A few dressed operators in place of all of T1 and T2: 8 electrons in 6 orbitals of the singlet [SH][Ga] with its Ga–S–H angle at 95°

The singlet GaHS (SMILES [SH][Ga]), with its Ga–S–H angle set to 95°. Bond lengths in Å: S–Ga 2.34. We keep 8 electrons in 6 localized RHF/def2-SVP orbitals, and freeze the other 40. Filled in the mean field: 1 = sp(S), 2 = σ(S–Ga), 3 = s(Ga), 4 = p(S). Empty: 5 = p(Ga), 6 = σ*(S–Ga).

H = Σ h_pq E_pq + ½ Σ (pq|rs)(E_pq E_rs − δ_qr E_ps), where E_pq = a_p†a_q + b_p†b_q, and a and b annihilate up and down electrons. Our bounds are for this finite model, defined by these rounded integrals, with h_pq = h_qp, (pq|rs) = (qp|rs) = (rs|pq) and all others zero. Repulsion integrals under 5 were replaced by their mean field. All energies are in millihartree.
h11 = −3003, h22 = −3060, h33 = −2006, h44 = −2712, h55 = −1814, h66 = −2035, h12 = −246, h13 = 24, h16 = −58, h23 = −142, h26 = −304, h36 = 260, h45 = 192
(11|11) = 566, (11|22) = 371, (11|33) = 165, (11|44) = 423, (11|55) = 196, (11|66) = 271, (22|22) = 531, (22|33) = 244, (22|44) = 401, (22|55) = 260, (22|66) = 354, (33|33) = 379, (33|44) = 189, (33|55) = 315, (33|66) = 290, (44|44) = 436, (44|55) = 220, (44|66) = 283, (55|55) = 308, (55|66) = 270, (66|66) = 311
(12|12) = 25, (14|14) = 63, (15|15) = 8, (16|16) = 22, (23|23) = 9, (24|24) = 44, (25|25) = 6, (26|26) = 67, (35|35) = 64, (36|36) = 45, (45|45) = 25, (46|46) = 11, (56|56) = 18
(11|12) = 12, (11|16) = −28, (11|26) = 92, (11|36) = −39, (11|45) = −70, (22|12) = 36, (22|13) = −10, (22|16) = 32, (22|23) = 23, (22|26) = 71, (22|36) = −60, (22|45) = −30, (33|16) = 24, (33|26) = −47, (33|36) = 16, (33|45) = 30, (44|12) = 25, (44|23) = 9, (44|26) = 76, (44|36) = −43, (44|45) = −59, (55|13) = −5, (55|16) = 19, (55|23) = 9, (55|26) = −27, (55|36) = −13, (55|45) = 22, (66|12) = 12, (66|13) = −6, (66|16) = 21, (66|23) = 13, (66|26) = 6, (66|36) = −23
(12|16) = 17, (12|26) = 15, (12|45) = −5, (13|36) = 5, (14|15) = −22, (14|24) = 28, (14|35) = 5, (14|46) = 6, (14|56) = −5, (15|24) = −10, (16|45) = 6, (23|26) = −8, (23|36) = −18, (24|35) = 13, (24|46) = 11, (24|56) = −15, (25|35) = 5, (25|46) = −6, (25|56) = −7, (26|36) = −5, (26|45) = −31, (34|35) = 12, (35|46) = −6, (35|56) = −13

Can we bound the energy E of the lowest singlet to within 0.07 with a few well-chosen sums of cubic operators? The variational 2-RDM (two-electron reduced density matrix) lower bound, or bootstrap, is a semidefinite program. Its unknowns are the one- and two-body moments (expectation values), and it minimizes ⟨H⟩ under conditions that the true state meets. The moments that it finds, the minimizer, need not be those of any state. They can be taken real, and averaged over spin rotations and the changes of orbitals' signs that leave H unchanged. We start with the sum rules ⟨N⟩ = 8, ⟨E_pq N⟩ = 8⟨E_pq⟩ and ⟨S²⟩ = 0, and with ⟨O†O⟩ ≥ 0 for every O that removes two electrons (the P condition), adds two (Q) or moves one (G). The three-index conditions T1 and T2 are large, so we impose them only on a few chosen operators, such as eigenvectors of their matrices at the current minimizer. Each can give a separate inequality, or a row of a small matrix, which covers their combinations too. At each step we try further conditions, shortlist them by their results, and from that list keep the cheapest that meets the target, or else the cheapest that gains at least two thirds as much as the best.

For orbital 1, say, α1 = a1†a1, β1 = b1†b1, α1′ = 1 − α1, n1 = E11, m1 = 2 − n1, S1 is its spin, and z1 and d1 project on zero and double occupation. A configuration lists the number of electrons in each orbital. The upper bound comes from a trial state, here the lowest singlet eigenvector, at −12779.590. Its main configurations, with their weights rounded down, are 222200 97.0%, 220220 1.1%, 212111 0.50%, 202202 0.37%, 220202 0.22%, 222020 0.13%. Numbers are computed in floating point unless they are called proved. Proved bounds are rounded outwards. Unproved energies and gains can be off by 1 in their last digit, as we round them so that they add up. Working uses the printed numbers, an expectation value given without working uses the unrounded moments, and a 0 may be a small number rounded.

Step 1. P, Q and G give −12780.816, which leaves a gap of 1.226. We show a few of the moments, rounded, in units of 10⁻⁴. We mostly pick ones that differ a lot from the trial state's, or that a test below depends on.
moment | meaning | trial state | minimizer
m2m3 | holes in σ(S–Ga) times holes in s(Ga) | 12 | 94
m3m4 | holes in s(Ga) times holes in p(S) | 8 | 96
m3n5 | holes in s(Ga) times electrons in p(Ga) | 496 | 626
m3n6 | holes in s(Ga) times electrons in σ*(S–Ga) | 118 | 227
n5n6 | electrons in p(Ga) times electrons in σ*(S–Ga) | 78 | 237
E63² | a pair from s(Ga) to σ*(S–Ga) | −945 | −1184
E52E64 | electrons from σ(S–Ga) to p(Ga) and from p(S) to σ*(S–Ga) | −470 | −192
Against the trial state, the minimizer changes the terms of H that move no electrons by +2.18. Among the others, it saves most on moving a pair from s(Ga) to σ*(S–Ga) (−1.08), then two electrons from σ(S–Ga) and p(S) to p(Ga) and σ*(S–Ga) (−0.45), then a pair from σ(S–Ga) to σ*(S–Ga) (−0.44).
With K = n5 + n6 electrons excited, ⟨K(K − 1)⟩/⟨K⟩ would be 1 for double excitations alone. It is 1.02 in the trial state and 1.55 in the minimizer, whose excitations come in larger bunches.

Erdahl's T1 condition is ⟨O†O + OO†⟩ ≥ 0 for any sum O of products of three annihilators. The three-body terms cancel. T2 is like T1, but for products of a creator followed by two annihilators.
We count one eigenvector for each spin multiplet, and mark the quartets with a star. T1's lowest eigenvalues are −44, −38, −38, −28, −18, −13, −9.0, −1.6. T2's lowest eigenvalues are −71, −65, −60, −59, −49, −47, −42, −41. The lowest eigenvector of T2 begins 0.35 a6†b6a6 − 0.34 b3†b6b3 − 0.34 a3†b6a3 + 0.33 a6†b5a5 − 0.30 a5†b6a5. These terms carry 55% of its weight, and on their own give ⟨O†O + OO†⟩ = 4604, so the small terms are what makes it negative.

To find the numbered tests, we scan thousands of simple three-index inequalities at the minimizer, and pick a few that it breaks, favouring short ones with a large estimated gain.

(1) This tests the amplitude for moving two electrons from σ(S–Ga) and p(S) to p(Ga) and σ*(S–Ga) with the T2 operators u = b2†a3a5, v = b3†a4a6 and w = b6†a3a4, writing (u,v) for ⟨u†v + vu†⟩.
(u,u) = ⟨β2′α3α5 + β2α3′α5′⟩ = ⟨½ m3 − ¼ m2m3 + ¼ m2n5 − ¼ m3n5 + ⅓ S2·S3 + ⅓ S2·S5 + ⅓ S3·S5⟩ = ½(330) − ¼(94) + ¼(134) − ¼(626) + ⅓(−8) + ⅓(3) + ⅓(2) = 17.5
(v,v) = ⟨β3′α4α6 + β3α4′α6′⟩ = ⟨½ m4 − ¼ m3m4 + ¼ m3n6 − ¼ m4n6 + ⅓ S3·S4 + ⅓ S3·S6 + ⅓ S4·S6⟩ = ½(137) − ¼(96) + ¼(227) − ¼(135) + ⅓(−5) + ⅓(1) + ⅓(3) ≈ 67
(w,w) = ⟨α3α4β6′ + α3′α4′β6⟩ = ⟨1 − ½ m3 − ½ m4 − ½ n6 + ¼ m3m4 + ¼ m3n6 + ¼ m4n6 + ⅓ S3·S4 + ⅓ S3·S6 + ⅓ S4·S6⟩ = 10000 − ½(330) − ½(137) − ½(253) + ¼(96) + ¼(227) + ¼(135) + ⅓(−5) + ⅓(1) + ⅓(3) ≈ 9754
(u,v) = 0
(u,w) = ⟨−a5†b6†b2a4⟩ = ⟨−⅙ E52E64 − ⅓ E62E54⟩ = −⅙(−192) − ⅓(1393) ≈ −432
(v,w) = ⟨a6†b6†b3a3⟩ = ⟨½ E63²⟩ = ½(−1184) = −592
For O = 12u + 7v + w, (O,O) = 144(17.5) + 49(67) + 9754 + 168(0) + 24(−432) + 14(−592) = −3099, which is impossible. The trial state gives 3031. Mixing in 3099/6130 ≈ 51% of the trial state would repair it, so alone it can close at most that much of the gap.

T2′ extends T2 by letting each of its two squares add its own single annihilators, on any of the same orbitals, to O. Three sets in braces give the orbitals for each of O's three factors. Eigenvectors halfway to the trial state are taken at the mean of its moments and the minimizer's. Hastings's perturbative operators are [T, a_p] for empty p and [T†, a_p] for filled p, where T = ½ Σ (pi|qj) E_pi E_qj/(ε_i + ε_j − ε_p − ε_q), over filled i, j and empty p, q, has the double excitations of first-order perturbation theory, and ε is the diagonal of the Fock matrix.
A condition's cost is its number of Lagrange multipliers: one for an equation or inequality, and r(r + 1)/2 for each spin block with r rows, which makes 2034 for P, Q and G. Its gain is the rise in the bound when we add it and solve again.
To search for good orbitals for a type of condition, we estimate the gains of many choices, solve with up to three of the most promising, and list the best. Other candidates may just take the orbitals of a numbered test. In all we solve with 14 conditions, and list 12.
condition | cost | gain
lowest T1 eigenvector | 1 | 0.244
lowest T2 eigenvector | 1 | 0.436
(1) alone | 1 | 0.089
6 lowest T1 eigenvectors as separate inequalities | 6 | 0.525
6 lowest T2 eigenvectors as separate inequalities | 6 | 0.482
6 lowest T1 eigenvectors as one matrix | 21 | 0.552
6 lowest T1 eigenvectors halfway to the trial state as one matrix | 21 | 0.652
6 lowest T2 eigenvectors as one matrix | 21 | 0.545
12 lowest T2 eigenvectors as one matrix | 58 | 0.650
T1 on {3}{4,5}{1,2,3,6} | 126 | 0.244
T2′ on the commutators [H, a_p] | 171 | 0.003
T2′ on the perturbative operators | 171 | 0.001
We keep the lowest T2 eigenvector, and the gap falls to 0.790.

Step 2.
moment | meaning | trial state | minimizer
z3 | s(Ga) empty | 144 | 148
m2m3 | holes in σ(S–Ga) times holes in s(Ga) | 12 | 47
n5n6 | electrons in p(Ga) times electrons in σ*(S–Ga) | 78 | 137
S2·S3 | spin correlation of σ(S–Ga) and s(Ga) | −6 | −10
E62² | a pair from σ(S–Ga) to σ*(S–Ga) | −1224 | −1300
⟨K(K − 1)⟩/⟨K⟩ is 1.25, against 1.02 in the trial state.

T1's lowest eigenvalues are −14, −13, −12, −11, −5.7, −2.9, −2.8, −0.2. T2's lowest eigenvalues are −27, −22, −22, −20, −20, −20, −18, −17. The lowest eigenvector of T2 begins 0.41 b3†b5b3 + 0.38 a4†b3a3 + 0.33 a3†b5a3 − 0.28 a4†b5a4 − 0.21 b4†b5b4. These terms carry 54% of its weight, and on their own give ⟨O†O + OO†⟩ = 678.

(2) This tests the amplitude for moving an electron from s(Ga) to σ*(S–Ga) with the T2 operators u = b3†a2a3, v = b3†a2a6 and w = b6†a3a6.
(u,u) = ⟨α2α3β3′ + α2′α3′β3⟩ = ⟨½ m3 − z3 + ⅔ S2·S3⟩ = 0
(v,v) = ⟨α2β3′α6 + α2′β3α6′⟩ = ⟨½ m2 − ¼ m2m3 − ¼ m2n6 + ¼ m3n6 + ⅓ S2·S3 + ⅓ S2·S6 + ⅓ S3·S6⟩ = 28
(w,w) = ⟨α3α6β6′ + α3′α6′β6⟩ = ⟨½ n6 − d6 + ⅔ S3·S6⟩ = 31
(u,v) = ⟨−a6†a3α2′ + a6†a3β3′⟩ = ⟨½ E63m3 − ⅙ E63m2 − ⅙ E62E23⟩ = 10
(u,w) = ⟨a6†b3†b6a2⟩ = ⟨⅙ E32n6 + ⅓ E62E36⟩ = −6
(v,w) = ⟨−a2†b6†b3a3⟩ = ⟨−½ E23E63⟩ = 2
For O = 4u − v + w, (O,O) = 16(0) + 28 + 31 − 8(10) + 8(−6) − 2(2) = −73, which is impossible. The trial state gives 20.4.

We solve with 12 conditions, and list 10.
condition | cost | gain
lowest T1 eigenvector | 1 | 0.091
lowest T2 eigenvector | 1 | 0.104
6 lowest T1 eigenvectors as separate inequalities | 6 | 0.181
6 lowest T2 eigenvectors as separate inequalities | 6 | 0.204
(2) with any coefficients | 6 | 0.038
8 lowest T1 eigenvectors as separate inequalities | 8 | 0.181
6 lowest T1 eigenvectors as one matrix | 21 | 0.203
6 lowest T2 eigenvectors as one matrix | 21 | 0.297
6 lowest T2 eigenvectors in one matrix with those kept | 28 | 0.336
T2 on {2,3,6}†{3}{4,5} | 99 | 0.035
We keep the 6 lowest T2 eigenvectors as one matrix, and the gap falls to 0.493.

Step 3. The unit is now 10⁻⁵.
moment | meaning | trial state | minimizer
d5 | p(Ga) doubly occupied | 1394 | 1533
n5 | electrons in p(Ga) | 3539 | 3739
S3·S5 | spin correlation of s(Ga) and p(Ga) | −30 | 8
E62² | a pair from σ(S–Ga) to σ*(S–Ga) | −12237 | −12562
E54m3 | an electron from p(S) to p(Ga), times holes in s(Ga) | 71 | 0

T1's lowest eigenvalues are −108, −70, −47, −44, −31, −21, −18, −18. T2's lowest eigenvalues are −151, −147, −118, −109, −104, −102, −95*, −84. The lowest eigenvector of T2 begins 0.36 a6†a5b3 − 0.26 a3†a5b3 − 0.26 b5†b6b2 + 0.25 a2†a5b3 + 0.22 a3†b6a4. These terms carry 38% of its weight, and on their own give ⟨O†O + OO†⟩ = 108.

(3) This tests the spins and occupations of p(S), p(Ga) and σ*(S–Ga) with the T2 operators u = b5†a4a5, v = b3†a3a5 and w = b6†a4a6.
(u,u) = ⟨α4α5β5′ + α4′α5′β5⟩ = ⟨½ n5 − d5 + ⅔ S4·S5⟩ = ½(3739) − 1533 + ⅔(−540) = −23.5, which is already impossible
(v,v) = ⟨α3β3′α5 + α3′β3α5′⟩ = ⟨½ m3 − z3 + ⅔ S3·S5⟩ = ½(3055) − 1460 + ⅔(8) ≈ 73
(w,w) = ⟨α4α6β6′ + α4′α6′β6⟩ = ⟨½ n6 − d6 + ⅔ S4·S6⟩ = ½(2243) − 810 + ⅔(64) ≈ 354
(u,v) = ⟨−a3†b5†b3a4⟩ = ⟨⅙ E54m3 − ⅓ E53E34⟩ = ⅙(0) − ⅓(68) ≈ −22.7
(u,w) = ⟨−a5†b6†b5a6⟩ = ⟨⅔ S5·S6⟩ = ⅔(−45) = −30
(v,w) = 0
For O = 8u + 2v + w, (O,O) = 64(−23.5) + 4(73) + 354 + 32(−22.7) + 16(−30) + 4(0) ≈ −2064, which is impossible. The trial state gives 941.

We solve with 13 conditions, and list 11.
condition | cost | gain
lowest T1 eigenvector | 1 | 0.044
6 lowest T1 eigenvectors as separate inequalities | 6 | 0.085
6 lowest T2 eigenvectors as separate inequalities | 6 | 0.079
(3) with any coefficients | 6 | 0.013
12 lowest T2 eigenvectors as separate inequalities | 12 | 0.081
6 lowest T1 eigenvectors as one matrix | 21 | 0.113
6 lowest T1 eigenvectors halfway to the trial state as one matrix | 21 | 0.120
6 lowest T2 eigenvectors as one matrix | 21 | 0.097
6 lowest T2 eigenvectors in one matrix with those kept | 91 | 0.123
T2 on {3,5}†{5}{3,4,6} | 99 | 0.011
T2′ on the perturbative operators | 171 | 0.001
We keep the 6 lowest T1 eigenvectors as separate inequalities, and the gap falls to 0.408.

Step 4.
moment | meaning | trial state | minimizer
z4 | p(S) empty | 170 | 191
n5n6 | electrons in p(Ga) times electrons in σ*(S–Ga) | 781 | 1077
S4·S5 | spin correlation of p(S) and p(Ga) | −531 | −609
S4·S6 | spin correlation of p(S) and σ*(S–Ga) | 45 | 96
E62E54 | electrons from σ(S–Ga) to σ*(S–Ga) and from p(S) to p(Ga) | 13736 | 14334
Against the trial state, the minimizer changes the terms of H that move no electrons by +1.09. Among the others, it saves most on moving two electrons from σ(S–Ga) and p(S) to p(Ga) and σ*(S–Ga) (−0.39), then a pair from s(Ga) to σ*(S–Ga) (−0.20), then a pair from σ(S–Ga) to σ*(S–Ga) (−0.16).

T1's lowest eigenvalues are −79, −35, −30, −15, −15, −10, −7.2, −1.1. T2's lowest eigenvalues are −105, −94, −76, −74*, −74, −59*, −59, −57. The lowest eigenvector of T2 begins 0.45 a6†b6a6 − 0.32 a3†b6a3 − 0.28 b5†b6b5 − 0.27 a5†b6a5 + 0.26 a2†b6a2. These terms carry 52% of its weight, and on their own give ⟨O†O + OO†⟩ = 707.

(4) This tests the amplitude for moving two electrons from s(Ga) and p(Ga) to p(S) and σ*(S–Ga) with the T2 operators u = b4†a4a5, v = b6†a5a6 and w = b3†a4a6.
(u,u) = ⟨α4β4′α5 + α4′β4α5′⟩ = ⟨½ m4 − z4 + ⅔ S4·S5⟩ = ½(1212) − 191 + ⅔(−609) = 9
(v,v) = ⟨α5α6β6′ + α5′α6′β6⟩ = ⟨½ n6 − d6 + ⅔ S5·S6⟩ = ½(2323) − 823 + ⅔(−112) ≈ 264
(w,w) = ⟨β3′α4α6 + β3α4′α6′⟩ = ⟨½ m4 − ¼ m3m4 + ¼ m3n6 − ¼ m4n6 + ⅓ S3·S4 + ⅓ S3·S6 + ⅓ S4·S6⟩ = ½(1212) − ¼(198) + ¼(1281) − ¼(950) + ⅓(3) + ⅓(−24) + ⅓(96) ≈ 664
(u,v) = ⟨a4†b6†b4a6⟩ = ⟨−⅔ S4·S6⟩ = −⅔(96) = −64
(u,w) = ⟨−a6†b4†b3a5⟩ = ⟨−⅓ E43E65 − ⅙ E63E45⟩ = −⅓(−113) − ⅙(489) ≈ −44
(v,w) = ⟨−a4†b6†b3a5⟩ = ⟨−⅙ E43E65 − ⅓ E63E45⟩ = −⅙(−113) − ⅓(489) ≈ −144
For O = 7u + 2v + w, (O,O) = 49(9) + 4(264) + 664 + 28(−64) + 14(−44) + 4(−144) = −823, which is impossible. The trial state gives 718.

We solve with 11 conditions, and list 10.
condition | cost | gain
lowest T1 eigenvector | 1 | 0.034
6 lowest T1 eigenvectors as separate inequalities | 6 | 0.041
6 lowest T2 eigenvectors as separate inequalities | 6 | 0.059
(4) with any coefficients | 6 | 0.005
6 lowest T2 eigenvectors as one matrix | 13 | 0.061
6 lowest T2 eigenvectors halfway to the trial state as one matrix | 13 | 0.087
6 lowest T1 eigenvectors as one matrix | 21 | 0.048
6 lowest T2 eigenvectors in one matrix with those kept | 69 | 0.083
6 lowest T1 eigenvectors in one matrix with those kept | 78 | 0.087
T2 on {4,6}†{5}{3,4,6} | 99 | 0.001
We keep the 6 lowest T2 eigenvectors as separate inequalities, and the gap falls to 0.349.

Step 5. The unit is now 10⁻⁴.
moment | meaning | trial state | minimizer
m4 | holes in p(S) | 109 | 118
n5 | electrons in p(Ga) | 354 | 365
S4·S5 | spin correlation of p(S) and p(Ga) | −53 | −57
E62² | a pair from σ(S–Ga) to σ*(S–Ga) | −1224 | −1247
E62E54 | electrons from σ(S–Ga) to σ*(S–Ga) and from p(S) to p(Ga) | 1374 | 1411

T1's lowest eigenvalues are −2.9, −2.4, −2.1, −1.8, −1.7, −0.4, −0.4. T2's lowest eigenvalues are −5.0, −4.7, −4.4, −4.1, −3.4, −3.3, −3.2, −3.2*. The lowest eigenvector of T2 begins 0.44 a3†a5b3 − 0.33 a6†a5b3 + 0.27 a5†b5a5 − 0.25 b6†b5b3 + 0.23 b3†b5b3. These terms carry 49% of its weight, and on their own give ⟨O†O + OO†⟩ = 561.

condition | cost | gain
lowest T2 eigenvector | 1 | 0.043
6 lowest T1 eigenvectors as separate inequalities | 6 | 0.047
6 lowest T2 eigenvectors as separate inequalities | 6 | 0.067
5 lowest T1 eigenvectors halfway to the trial state as one matrix | 15 | 0.065
6 lowest T1 eigenvectors as one matrix | 21 | 0.063
6 lowest T2 eigenvectors as one matrix | 21 | 0.073
6 lowest T1 eigenvectors in one matrix with those kept | 78 | 0.079
6 lowest T2 eigenvectors in one matrix with those kept | 156 | 0.113
We keep the 6 lowest T1 eigenvectors in one matrix with those kept, and the gap falls to 0.270.

Step 6.
moment | meaning | trial state | minimizer
m4 | holes in p(S) | 109 | 116
n5 | electrons in p(Ga) | 354 | 362
n5n6 | electrons in p(Ga) times electrons in σ*(S–Ga) | 78 | 88
E54² | a pair from p(S) to p(Ga) | −729 | −773
E62² | a pair from σ(S–Ga) to σ*(S–Ga) | −1224 | −1247

T1's lowest eigenvalues are −1.1, −0.9, −0.8, −0.4, −0.3, −0.2, −0.1. T2's lowest eigenvalues are −4.1, −3.7, −3.4, −3.2, −2.9, −2.8, −2.8, −2.7*. The lowest eigenvector of T2 begins 0.36 a2†b2a2 − 0.32 a2†a5b4 − 0.30 a6†b5a5 + 0.28 a4†a5b2 + 0.25 a2†b5a4. These terms carry 46% of its weight, and on their own give ⟨O†O + OO†⟩ = 1268.

condition | cost | gain
6 lowest T1 eigenvectors as separate inequalities | 6 | 0.012
6 lowest T2 eigenvectors as separate inequalities | 6 | 0.037
7 lowest T1 eigenvectors as separate inequalities | 7 | 0.012
12 lowest T2 eigenvectors as separate inequalities | 12 | 0.052
6 lowest T1 eigenvectors as one matrix | 21 | 0.015
6 lowest T2 eigenvectors as one matrix | 21 | 0.043
6 lowest T2 eigenvectors in one matrix with those kept | 156 | 0.064
6 lowest T1 eigenvectors in one matrix with those kept | 171 | 0.020
We keep the 12 lowest T2 eigenvectors as separate inequalities, and the gap falls to 0.218.

We stop here, at our limit of six steps.

These six additions cost 124, and fall short of the target. Leaving out each addition in turn would lose 0.000, 0.025, 0.000, 0.030, 0.081 and 0.052. For comparison, P, Q and G would leave 0.286 with all of T1 at a cost of 2695, or 0.009 with all of T2′ at a cost of 30201.

For the conditions that we kept, the Lagrange multipliers write H as a constant plus terms with nonnegative expectation values (a sum-of-squares certificate, too long to print). Rounding them and the trial state, checking in exact arithmetic and rounding the result outwards proves −12779.809 ≤ E ≤ −12779.590.
Evaluating the certificate in the trial state shows where the remaining gap is, rounded so as to add up: 0.014 in P, 0.039 in Q, 0.065 in G, 0.013 in step 2's addition, 0.018 in step 4's addition, 0.042 in step 5's addition and 0.027 in step 6's addition. The other conditions have under 0.001 each.